A particle in a polyiamond of 27 triangles

·· ·· ▲A ·· ·· ·· ·· ·· ··
·· ▲B ▼C ▲D ▼E ▲F ·· ▲G ··
▲H ▼I ▲J ▼K ▲L ▼M ▲N ▼O ▲P
▼Q ▲R ▼S ▲T ▼U ▲V ▼W ▲X ··
·· ·· ·· ▼Y ·· ▼Z ·· ▼a ··

These equilateral triangles of side 1 are joined along their common edges. Bound the lowest eigenvalue λ₁ of the continuum −∇² with hard walls. How much must be known about the higher levels?

Bounds are rounded outwards (lower ones down, upper ones up), and the tabulated levels μ are rounded down and Ritz values up. Gaps come from the printed bounds.

The area is 27√3/4, so Faber–Krahn gives λ₁ ≥ 1.554. Along the three lattice directions, chord lengths ℓ are at most (5, 4, 3) in K, L, M and N; (4, 4, 3) in U, V and W; (5, 3, 3) in I and J. Each chord costs at least π²/ℓ², |∇ψ|² is 2/3 of the three squared derivatives' sum, and no triangle, listed or not, has a smaller Σ1/ℓ² than the first, so λ₁ ≥ (2π²/3)(1/25 + 1/16 + 1/9) ≥ 1.405.

Crouzeix–Raviart functions are linear on each triangle and match only at edge midpoints. Their lowest level μ obeys μu = 16u − 4s, where s sums u over the other edges of an edge's two triangles. By Collatz–Wielandt, the largest s/u for any positive u on the 31 inner edges bounds μ from below:

edge | u | s | s/u ≤
AC | 23 | 31 + 50 = 81 | 3.522
BC | 31 | 23 + 37 + 50 = 110 | 3.549
BI | 37 | 31 + 33 + 65 = 129 | 3.487
CD | 50 | 23 + 31 + 44 + 78 = 176 | 3.520
DE | 44 | 50 + 78 + 27 = 155 | 3.523
DK | 78 | 50 + 44 + 88 + 97 = 279 | 3.577
EF | 27 | 44 + 51 = 95 | 3.519
FM | 51 | 27 + 87 + 68 = 182 | 3.569
GO | 18 | 46 + 18 = 64 | 3.556
HI | 33 | 37 + 14 + 65 = 116 | 3.516
HQ | 14 | 33 + 17 = 50 | 3.572
IJ | 65 | 37 + 33 + 88 + 74 = 232 | 3.570
JK | 88 | 78 + 65 + 74 + 97 = 314 | 3.569
JS | 74 | 65 + 88 + 44 + 66 = 263 | 3.555
KL | 97 | 78 + 88 + 87 + 94 = 347 | 3.578
LM | 87 | 51 + 97 + 94 + 68 = 310 | 3.564
LU | 94 | 97 + 87 + 77 + 75 = 336 | 3.575
MN | 68 | 51 + 87 + 46 + 59 = 243 | 3.574
NO | 46 | 18 + 68 + 59 + 18 = 163 | 3.544
NW | 59 | 68 + 46 + 59 + 37 = 210 | 3.560
OP | 18 | 18 + 46 = 64 | 3.556
QR | 17 | 14 + 44 = 58 | 3.412
RS | 44 | 74 + 17 + 66 = 157 | 3.569
ST | 66 | 74 + 44 + 77 + 40 = 235 | 3.561
TU | 77 | 94 + 66 + 40 + 75 = 275 | 3.572
TY | 40 | 66 + 77 = 143 | 3.575
UV | 75 | 94 + 77 + 59 + 38 = 268 | 3.574
VW | 59 | 59 + 75 + 38 + 37 = 209 | 3.543
VZ | 38 | 75 + 59 = 134 | 3.527
WX | 37 | 59 + 59 + 11 = 129 | 3.487
Xa | 11 | 37 | 3.364

So μ ≥ 16 − 4×347/97 = 164/97, from KL. Liu's bound 1/λ₁ ≤ 1/μ + (0.1893h)² allows for what such functions miss on triangles of side h. With h = 1 it gives λ₁ ≥ 1.594. From above, take a continuous piecewise linear ψ with these values on the lattice with h = 1/2, where dots lie on the wall:

             ·
           ·   ·
         ·   3   ·   ·   ·       ·
       ·   7  10   9   6   ·   ·   ·
     ·   9  15  17  15   9   ·   1   ·
   ·   7  15  20  20  16   9   3   1   ·
 ·   4  11  16  19  17  13   7   ·   ·   ·
   ·   4   8  11  12  10   7   3   ·
     ·   ·   ·   5   ·   3   ·   1   ·
               ·   ·   ·   ·   ·   ·
                 ·       ·       ·

With Σψ² = 4397 and Σψψ′ = 11392 over neighbouring pairs, λ₁ ≤ 32(13191 − 11392)/(13191 + 11392) ≤ 2.342. On finer meshes, the same two methods give:

h | edges | μ | lower | upper | gap/upper | time
1/2 | 143 | 1.991 | 1.956 | 2.331 | 16% | 9 ms
1/4 | 610 | 2.080 | 2.070 | 2.206 | 6.2% | 20 ms
1/8 | 2516 | 2.114 | 2.111 | 2.163 | 2.4% | 50 ms
1/16 | 10216 | 2.1277 | 2.127 | 2.148 | 0.98% | 0.4 s (also bounding λ₂ to λ₅)

The finest mesh also proves λ₂ ≥ ρ = 4.39. For a normalized trial state u of energy Λ < ρ and a field σ with div σ = −Λu, let η² = ∫|σ − ∇u|². Lehmann–Goerisch gives 1/λ₁ ≤ 1/Λ + ρη²/(Λ²(ρ − Λ)).

degree | triangles | η² | lower | upper Λ | gap/upper | time
2 | 108 | 0.0363 | 2.093 | 2.163 | 3.2% | 10 ms
4 | 108 | 0.00924 | 2.124 | 2.1429 | 0.88% | 20 ms
2 | 236, graded | 0.0052 | 2.131 | 2.142 | 0.51% | 10 ms
4 | 364, graded | 4.4×10⁻⁵ | 2.137018 | 2.1371045 | 0.0040% | 40 ms

Keep degree 4 without grading, whose lowest Ritz values are 2.143, 4.434, 6.074 and 7.650. With n states, ρ must bound level n + 1 and exceed the n-th of these.

n | source of ρ | ρ | λ₁ ≥ | gap/2.143
1 | two equal discs (Krahn–Szegő) | 3.10 | 2.113 | 1.4%
1 | h = 1/2 | 3.89 | 2.122 | 0.98%
1 | h = 1/4 | 4.22 | 2.124 | 0.89%
1 | h = 1/16 | 4.39 | 2.124 | 0.89%
2 | h = 1/16 | 6.03 | 2.128 | 0.70%
4 | h = 1/16 | 9.05 | 2.130 | 0.61%